A local average in the Ising ferromagnet in a field on the dice lattice

The infinite dice lattice has sites A, B and C in each cell (x,y). The bonds are A–B, A–B(−1,0), A–B(0,−1), B–C, B–C(−1,0), B–C(0,−1) and their translates, where a bare letter means cell 0. Each site has a spin + or −, and δᵢⱼ is 1 for equal spins and 0 otherwise, while uᵢ is 1 for + and 0 for −. The Boltzmann weight has a factor (3/2)^δᵢⱼ for each bond and (4/3)^uᵢ for each site. Up to a shift of the energy's zero, that is H = −ΣJσᵢσⱼ − hΣσᵢ with βJ = 0.203 and βh = 0.144. Bound ⟨uᵢ⟩ on site A, averaged over the lattice's symmetries, in any periodic Gibbs state.

Bounds are rounded outwards (lower ones down, upper ones up), and the gaps between them come from the printed numbers.

Averaging over lattice symmetries keeps a state Gibbs. In a Gibbs state any finite set of free sites has Boltzmann probabilities given its boundary (the Dobrushin–Lanford–Ruelle equations), but the boundary's distribution is unknown. So any quantity's average lies between its least and greatest conditional mean, and terms that average to zero by symmetry may be added to it first. The tables give these conditional means, with one boundary state for each distinct row of means, and in each ⟨X⟩ is the wanted average.

Let site 0 = A be free, with the boundary 1 = B, 2 = B(−1,0), 3 = B(0,−1). Take X = u₀.
boundary | odds +:− | X
+++ | 9:2 | 9/11
++− | 2:1 | 2/3
+−− | 8:9 | 8/17
−−− | 32:81 | 32/113
X is least at −−−, so ⟨X⟩ ≥ 32/113. X is greatest at +++, so ⟨X⟩ ≤ 9/11.

Let sites 0 = B(−1,0) and 1 = A be free, with the boundary 2 = A(−1,0), 3 = A(−1,1), 4 = C(−1,0), 5 = C(−2,0), 6 = C(−1,−1), 7 = B, 8 = B(0,−1). Take X = u₁, Y = u₀, V = (u₇ + u₈)/2 and W = (u₂ + u₃ + u₄ + u₅ + u₆)/5. By symmetry ⟨Y⟩ = ⟨V⟩ and ⟨X⟩ = ⟨W⟩.
boundary | odds ++:+−:−+:−− | X | Y | V | W | X + (12/17)(Y − V) + (21/29)(X − W) | X + (31/61)(Y − V) + (1/2)(X − W)
+++++++ | 243:54:16:8 | 259/321 | 99/107 | 1 | 1 | 0.614 | 0.672
++++++− | 486:243:32:36 | 518/797 | 729/797 | 1/2 | 1 | 0.689 | 0.686
+++++−− | 1944:2187:128:324 | 0.4521 | 0.9014 | 0 | 1 | 0.692 | 0.636
++++−++ | 27:6:4:2 | 31/39 | 11/13 | 1 | 4/5 | 0.683 | 0.714
++++−+− | 54:27:8:9 | 31/49 | 81/98 | 1/2 | 4/5 | 0.742 | 0.71492
++++−−− | 216:243:32:81 | 62/143 | 459/572 | 0 | 4/5 | 0.735 | 0.658
+++−−++ | 18:4:6:3 | 24/31 | 22/31 | 1 | 3/5 | 0.695 | 0.714
+++−−+− | 24:12:8:9 | 32/53 | 36/53 | 1/2 | 3/5 | 0.733 | 0.697
+++−−−− | 96:108:32:81 | 128/317 | 204/317 | 0 | 3/5 | 0.716 | 0.633
++−−−++ | 72:16:54:27 | 126/169 | 88/169 | 1 | 2/5 | 0.657 | 0.675
++−−−+− | 32:16:24:27 | 56/99 | 16/33 | 1/2 | 2/5 | 0.675 | 0.641
++−−−−− | 128:144:96:243 | 224/611 | 272/611 | 0 | 2/5 | 0.657 | 0.576
+−−−−++ | 288:64:486:243 | 0.7160 | 0.3256 | 1 | 1/5 | 0.6136 | 0.631
+−−−−+− | 128:64:216:243 | 344/651 | 64/217 | 1/2 | 1/5 | 0.621 | 0.588
+−−−−−− | 512:576:864:2187 | 0.3324 | 0.2629 | 0 | 1/5 | 0.614 | 0.532
−−−−−++ | 1152:256:4374:2187 | 0.6934 | 0.1767 | 1 | 0 | 0.614 | 0.622
−−−−−+− | 512:256:1944:2187 | 0.5013 | 0.1568 | 1/2 | 0 | 0.622 | 0.578
−−−−−−− | 2048:2304:7776:19683 | 0.309 | 0.137 | 0 | 0 | 0.629 | 0.533
X + (12/17)(Y − V) + (21/29)(X − W) is least at +−−−−++, so ⟨X⟩ ≥ 0.6136. X + (31/61)(Y − V) + (1/2)(X − W) is greatest at ++++−+−, so ⟨X⟩ ≤ 0.7150.

Using every such identity gives a linear program for the boundary states' probabilities. Each row below adds one set of free sites, which replaces any that it contains. Gaps are relative to |⟨uᵢ⟩ − 1/2|, the distance from random states, which is 0.185 at the last row's midpoint.
region added | unknowns | ⟨uᵢ⟩ ≥ | ⟨uᵢ⟩ ≤ | gap | time
each single site | 17 | 0.599 | 0.722 | 66% | 0.01 s
B(−1,0), A | 72 | 0.666 | 0.698 | 17% | 0.02 s
C(−1,−1), B(−1,0), A | 72 | 0.670 | 0.694 | 13% | 0.03 s
C(−2,0), B(−1,0), A | 148 | 0.674 | 0.691 | 9.2% | 0.07 s
B(0,−1), C(0,−1), A(1,−1), A | 148 | 0.674 | 0.691 | 9.2% | 0.09 s
C(−1,−1), B(0,−1), C(0,−1), A(1,−1), A | 72 | 0.674 | 0.691 | 9.2% | 0.05 s
C(0,−1), C(−1,0), A, B, A(1,0), A(0,1) | 72 | 0.674 | 0.690 | 8.6% | 0.1 s
C(0,−1), C(−1,0), A, B, C, A(1,0), A(0,1) | 13 | 0.674 | 0.690 | 8.6% | 0.02 s
C(0,−1), B(−1,0), C(−1,0), A, B, C, A(1,0), A(0,1) | 272 | 0.6825 | 0.6865 | 2.2% | 2 s
B(0,−1), C(0,−1), A(1,−1), C(−1,0), A, B, C, A(1,0), A(0,1) | 512 | 0.6836 | 0.6860 | 1.3% | 17 s

In row 8, the range is [0.361, 0.791] from one region and its own symmetries alone, [0.659, 0.693] with identities between single sites and [0.674, 0.690] with those between pairs. With the weight (3/2)^(δᵢⱼ) changed to w^(δᵢⱼ), row 8 gives [0.590, 0.591] at w = 8/7, [0.610, 0.612] at w = 5/4, [0.806, 0.877] at w = 2 and [0.067, 0.972] at w = 3.